Closed-form bounds for circumpyrene in the Hubbard model

The molecule is C₄₂H₁₆, with the SMILES c1cc2cc3ccc4cc5ccc6ccc7cc8ccc9cc%10ccc1c1c2c2c3c4c3c5c6c7c4c8c9c(c%101)c2c34. Its 42 carbons, numbered in that order, have one π orbital each, and the 55 bonds are 1–2–…–40, 41–42, 1–26, 3–28, 5–30, 8–31, 10–33, 13–34, 16–35, 18–37, 21–38, 23–40, 27–40, 29–41, 32–42, 36–42 and 39–41. The Hamiltonian is H = −t Σ hᵢⱼ + U Σ nᵢ↑nᵢ↓, where hᵢⱼ = Σσ (c†ᵢσ cⱼσ + h.c.) hops along a bond. Here t = 1 and U = 1, so energies are in units of t.

We bracket E₀, the lowest energy of this finite lattice model with 42 π electrons, from the bond graph and its spectrum. Working figures are rounded, while bounds come from interval arithmetic.

Bounds are rounded outwards (lower ones down, upper ones up), and working figures to the nearest. Gaps and percentages come from the printed bounds.

The graph is bipartite, with the 21 atoms 1, 3, 5, 7, 9, 11, 13, 15, 17, 19, 21, 23, 25, 27, 29, 31, 33, 35, 37, 39 and 42 on one sublattice and 21 on the other, so by Lieb's theorem the ground state has spin 0. Its adjacency matrix A has no zero eigenvalues, and the eigenvalues are ±x, with x = 2.79725, 2.53933, 2.46395, 2.21103, 2.11014, 1.98752, 1.79782, 1.75793, 1.55446, 1.46196, 1.38079, 1.33702, 1.17231, 1.08654, 1.08046, 1, 0.84751, 0.79100, 0.60083, 0.54197 and 0.27068. Dropping the repulsion gives E₀ ≥ −2Σx ≥ −61.582.

At half filling the repulsion equals 0.5Σ(nᵢ − 1)². Shared equally among each atom's bonds, it leaves 55 dimers, whose lowest states are singlets at w/2 − √(w²/4 + 4), with w the mean of 1/degree over the two ends.

degrees | bonds | w | energy ≥
2 and 2 | 6 | 1/2 | −1.7656
2 and 3 | 20 | 5/12 | −1.8025
3 and 3 | 29 | 1/3 | −1.8403

These add up to −100.0123, worse than dropping the repulsion. Give each atom all of its repulsion and half of each hop. Its d neighbours act as one orbital with hopping √d/2, so that star's lowest energy is 0.25 − √(0.0625 + d). With 16 of degree 2 and 26 of degree 3, E₀ ≥ −16×1.1862 − 26×1.5000 = −57.9792.

Langer and Mattis's bound splits H − 10.5 by spin, into two copies of Tσ + 0.25Σsᵢ(nᵢσ − ½), where Tσ is one spin's hopping and sᵢ = 2nᵢ,−σ − 1 = ±1 is conserved. With s the diagonal matrix of those signs, each is at least −½tr√(A² + 0.0625 − 0.25(As + sA)). Changing sign on one sublattice reverses only the last term, so by concavity it can be dropped:
E₀ ≥ 10.5 − tr√(A² + 0.0625) ≈ 10.5 − 2(2.8084 + 2.5516 + 2.4766 + 2.2251 + 2.1249 + 2.0032 + 1.8151 + 1.7756 + 1.5744 + 1.4832 + 1.4032 + 1.3602 + 1.1987 + 1.1149 + 1.1090 + 1.0308 + 0.8836 + 0.8296 + 0.6508 + 0.5969 + 0.3685) = −52.2686, and the certified bound is E₀ ≥ −52.269.

From above, the free determinant has double occupancy 1/4 on each atom, so E₀ ≤ 10.5 − 2Σx ≤ −51.081.

The free determinant Φ can also be mixed with Σ(nᵢ↑ − ½)(nᵢ↓ − ½)Φ. Φ's bond orders pᵢⱼ = (sign A)ᵢⱼ are 0.749 (1–2), 0.535 (1–26), 0.524 (2–3), 0.583 (3–4), 0.515 (3–28), 0.624 (4–5), 0.495 (5–6), 0.500 (5–30), 0.781 (6–7), 0.536 (13–34), 0.523 (27–28), 0.535 (28–29), 0.534 (29–30), 0.511 (29–41), 0.540 (30–31) and 0.552 (41–42) up to symmetry. Before rounding, they have Σp⁴ = 6.248 over all pairs and Σp³ = 10.249 over bonds. By Wick's theorem the new state has norm² v = (42 + 2×6.248)/16 = 3.406, and lies (61.581 + 2×10.249)/(4v) = 6.025 above Φ. This two-state mixture has about −51.081 + 3.0125 − √(3.0125² + v), and gives E₀ ≤ −51.601.

With the two-state mixture, −52.269 ≤ E₀ ≤ −51.601, a gap of 1.3% of that state's binding energy from separate atoms. Redoing the closed-form constructions at other U gives:

U | E₀ ≥ | ≤ free determinant | ≤ two-state mixture | gap to the best of these
0.25 | −59.034 | −58.956 | −58.991 | 0.073%
0.5 | −56.638 | −56.331 | −56.469 | 0.30%
2 | −44.966 | −40.581 | −42.332 | 6.2%
3 | −39.167 | −30.081 | −33.371 | 17%
4 | −34.499 | −19.581 | −24.541 | 41%